Temple and Schur bounds for Mn₄ as a centred triangle

Sites 1, 4 are Mn²⁺ (s = 5/2); sites 2, 3 are Mn³⁺ (s = 2). H = Σ J Sᵢ·Sⱼ over 6 bonds (model values, cm⁻¹):
J = 6 on 2–3
J = 5 on 2–4
J = 4 on 1–2, 1–3, 1–4, 3–4
Bound E(S), the lowest energy of total spin S, and find the ground state's spin.

Bounds are rounded outwards (lower ones down, upper ones up), and the squared elements w and the terms of Schur's sum are rounded up. Errors and differences come from the printed numbers.

With S(…) summing spins, H is H₀ = 4 S₃·S₄ + 5 S₂·S(3,4) + 4 S₁·S(2,3,4) plus V = S₂·S₃. If S(3,4) and S(2,3,4) have spins a and b, H₀ has Kambe's levels ε = −0.5 a(a+1) + 0.5 b(b+1) + 2 S(S+1) − 62. Also S₂·S₃ ≥ −2×(2 + 1) = −6.

By Weyl, a sector's nth level is at least its nth ε − 6; ρ is this bound for n = 2. Its first Kambe state has ⟨H⟩ = η ≥ E, where each bond of V adds J × projection factors × the dot product of the groups it joins. V's squared elements w to other states follow from 6j symbols, and only nonzero ones are listed. Temple gives E ≥ η − Σw/(ρ − η) if η < ρ. The Schur complement gives E ≥ L if L < ρ and Σ w/(ε − 6 − L) ≤ η − L.

S = 0, 5 multiplets: (a, b) = (9/2, 5/2) at ε = −70, (7/2, 5/2) at −65.5, (5/2, 5/2) at −62, (3/2, 5/2) at −59.5, …
  η = −70 + 1×(4/9)×(−11) = −674/9, between −74.8889 and −74.8888, and ρ = −71.5.
  To (7/2, 5/2) at −65.5: w < 1.544
  Temple: E ≥ −74.8889 − 1.544/3.3888 ≥ −75.345.
  Schur: L = −75.296 works, as 1.544/3.796 ≤ 0.4068 ≤ 0.4071.

S = 1, 13 multiplets: (a, b) = (9/2, 5/2) at ε = −66, (7/2, 3/2) at −64, (9/2, 7/2) at −62.5, (7/2, 5/2) at −61.5, …
  η = −66 + 1×(4/9)×(−11) = −638/9, between −70.8889 and −70.8888, and ρ = −70.
  To (7/2, 5/2) at −61.5: w < 1.544
  Temple: E ≥ −70.8889 − 1.544/0.8888 ≥ −72.627, worse than Weyl's −72.
  Schur: L = −71.296 works, as 1.544/3.796 ≤ 0.4068 ≤ 0.4071.

Diagonalization certifies −75.125844 ≤ E(0) ≤ −75.125843. Errors from that upper end, relative to η − E ≈ −74.8888 + 75.125843 = 0.237043, with Schur and Ritz keeping the lowest Kambe states exactly:
  Weyl: ≥ −76 (369%)
  Temple: ≥ −75.345 (92%)
  1 state: ≥ −75.296 (72%), ≤ −74.8888 (100%)
  2 states: ≥ −75.1355 (4.1%), ≤ −75.111 (6.3%)
  3 states: ≥ −75.12628 (0.18%), ≤ −75.12512 (0.31%)
  4 states: ≥ −75.125859 (<0.01%), ≤ −75.125809 (0.014%)
Second-order perturbation theory, −74.8888 − 1.544/4.5 ≈ −75.232, is too low by 45% of η − E.

For other spins Weyl gives E(2) ≥ −64 from (9/2, 5/2), E(3) ≥ −52 from (9/2, 5/2), E(4) ≥ −36 from (9/2, 5/2), and no less for the rest. So S = 0 is lowest, by between −71.296 + 75.125843 = 3.829843 and −70.8888 + 75.125844 = 4.237044 cm⁻¹.